Two-sided bounds on the ionization energies of 1,2-dithiolane

1,2-Dithiolane, C₃H₆S₂, has the SMILES C1CSSC1, whose order numbers its heavy atoms. The conformer taken has these (x, y, z) in Å and their images under x → −x: C1 (0, −0.39, 0.65), C2 (−1.23, 0.18, −0.06), S3 (−1.04, −0.09, −1.82), H on C1 (0, −1.48, 0.57), H on C1 (0, −0.12, 1.71), H on C2 (−1.34, 1.24, 0.16), H on C2 (−2.15, −0.34, 0.25). Ĥ is the Coulomb Hamiltonian of 8 electrons (48 more are frozen) in 8 orbitals: 11a″² 15a′² 16a′² 12a″² of Hartree–Fock (RHF) in cc-pVDZ, and the span of their 4 most occupied MP2 natural virtuals. Its rounded integrals define a finite-basis problem, not the continuum one. Energies are in eV, with totals counted from E(RHF) = −912.159 Eh. The Fock levels are 11a″ −12.47, 15a′ −11.86, 16a′ −11.32, 12a″ −8.18, 13a″ 6.16, 14a″ 13.21, 17a′ 15.33 and 18a′ 18.29. Percentages are uncertified weights of vectors in excitations i → a of the RHF determinant (only the largest are listed).

ψ is the lowest of 900 ¹A′ states (in Cs). Bound the vertical ionization energies I₁ ≤ I₂ ≤ …, counted within each symmetry, to ²A″ and ²A′ states of C₃H₆S₂⁺ in the same orbitals, with trial spaces of up to n + 1 holes and n particles (1h, 2h1p, …) and sharp floors under higher levels. Bounds are rounded outwards. Widths are taken from the printed bounds; other table entries, intermediate steps and diagnostics use unrounded values.

As exceptions, the intervals for I + ε and comparisons between bounds come from the printed numbers. In the tables, the Ritz value θ₁ is an upper bound, and so is rounded up.

A converged Temple bound fixes ψ's energy at −0.9396. Counted from there, Ritz values θ_j are upper bounds on I_j. Let W be the Gram matrix of their residuals, with W₁₁ = σ₁². Let β_m be level m + 1, rounded down after an untimed diagonalization and proved by a Cholesky factorization, so that I_(m+1) ≥ β_m. If θ_m < β_m, the eigenvalues of the m×m matrix θ_j δ_jk − W_jk/√((β_m − θ_j)(β_m − θ_k)) are lower bounds on I₁ to I_m (Lehmann; Temple for m = 1).

²A″ has 1176 states, beginning with 96% 12a″ hole, 96% 11a″ hole, 88% 12a″² → 13a″ and 79% 11a″ 12a″ → 13a″, and β₁ = 12.33, β₂ = 13.41 and β₃ = 17.53. The bare 12a″ hole has θ = 8.177 + 0.940, and 29% of its variance is from 2h1p terms; its largest part is 12% 15a′ 16a′ → 13a″. At 3h2p, θ₁ = 8.033, θ₂ = 12.356, W₁₁ = 1.464, W₂₂ = 1.301 and |W₁₂| = 0.04478. Temple gives I₁ ≥ 8.033 − 1.464/(12.33 − 8.033) ≈ 7.69. For m = 2 the diagonal is 8.033 − 1.464/5.377 = 7.76 and 12.356 − 1.301/1.054 = 11.12, and the coupling 0.04478/√(5.377×1.054) = 0.0188, so I₁ ≥ 7.76 and I₂ ≥ 11.12.
space | size | ms | θ₁ | σ₁ | I₁ ≥ (m = 1) | I₁ ≥ (m = 2) | I₁ ≥ (m = 3) | I₂ without β₁
1h | 2 | 5 | 9.12 | 5.76 | −1.22 | – | – | ≤ 13.41
2h1p | 34 | 6 | 8.64 | 4.72 | 2.59 | −74.84 | 6.12 | [6.97, 13.11]
3h2p | 206 | 10 | 8.04 | 1.21 | 7.69 | 7.76 | 7.87 | [11.12, 12.36]
4h3p | 588 | 45 | 8.014 | 0.643 | 7.917 | 7.936 | 7.969 | [12.21, 12.35]
5h4p | 970 | 160 | 8.0072 | 0.0995 | 8.0048 | 8.0053 | 8.0060 | [12.3316, 12.3331]
6h5p | 1142 | 280 | 8.0071 | 0.0345 | 8.0067 | 8.0068 | 8.0069 | [12.3324, 12.3330]
At 2h1p, m = 3 is 2.4 times as tight as Temple. At 2h1p, m = 2 is 14 times looser than Temple.

²A′ has 1176 states, beginning with 93% 16a′ hole, 96% 15a′ hole, 97% 16a′ 12a″ → 13a″ and 87% 15a′ 12a″ → 13a″, and β₁ = 11.80, β₂ = 15.62 and β₃ = 16.86. The bare 16a′ hole has θ = 11.318 + 0.940, and 20% of its variance is from 2h1p terms; its largest part is 12% 15a′ 16a′ 12a″ → 13a″ 18a′. At 3h2p, Temple gives I₁ ≥ 10.988 − 1.337²/(11.80 − 10.988) ≈ 8.78.
space | size | ms | θ₁ | σ₁ | I₁ ≥ (m = 1) | I₁ ≥ (m = 2) | I₁ ≥ (m = 3) | I₂ without β₁
1h | 2 | 11 | 12.26 | 5.89 | – | 1.93 | – | [2.59, 12.81]
2h1p | 34 | 11 | 11.65 | 4.89 | −142 | 5.46 | −2.01 | [7.05, 12.45]
3h2p | 206 | 19 | 10.99 | 1.34 | 8.78 | 10.60 | 2.49 | [11.49, 11.83]
4h3p | 588 | 52 | 10.961 | 0.731 | 10.324 | 10.845 | 10.869 | [11.725, 11.811]
5h4p | 970 | 190 | 10.9523 | 0.110 | 10.9380 | 10.9496 | 10.9502 | [11.8023, 11.8041]
6h5p | 1142 | 360 | 10.9522 | 0.0445 | 10.9497 | 10.9517 | 10.9517 | [11.8036, 11.8040]
At 2h1p, m = 2 is 25 times as tight as Temple. At 3h2p, m = 3 is 3.8 times looser than Temple.

The best bounds, including those from β, compare with Koopmans' theorem (ε is the Fock level, as rounded) as follows, for the distinct tabulated levels enclosed to within 2 eV:
state | largest part | I | width/I | Koopmans' −ε | I + ε
1 ²A″ | 96% 12a″ hole | [8.0069, 8.0071] | 0.0025% | 8.18 | [−0.1731, −0.1729]
1 ²A′ | 93% 16a′ hole | [10.9517, 10.9522] | 0.0046% | 11.32 | [−0.3683, −0.3678]
2 ²A′ | 96% 15a′ hole | [11.8036, 11.8040] | 0.0034% | 11.86 | [−0.0564, −0.0560]
2 ²A″ | 96% 11a″ hole | [12.3324, 12.3330] | 0.0049% | 12.47 | [−0.1376, −0.1370]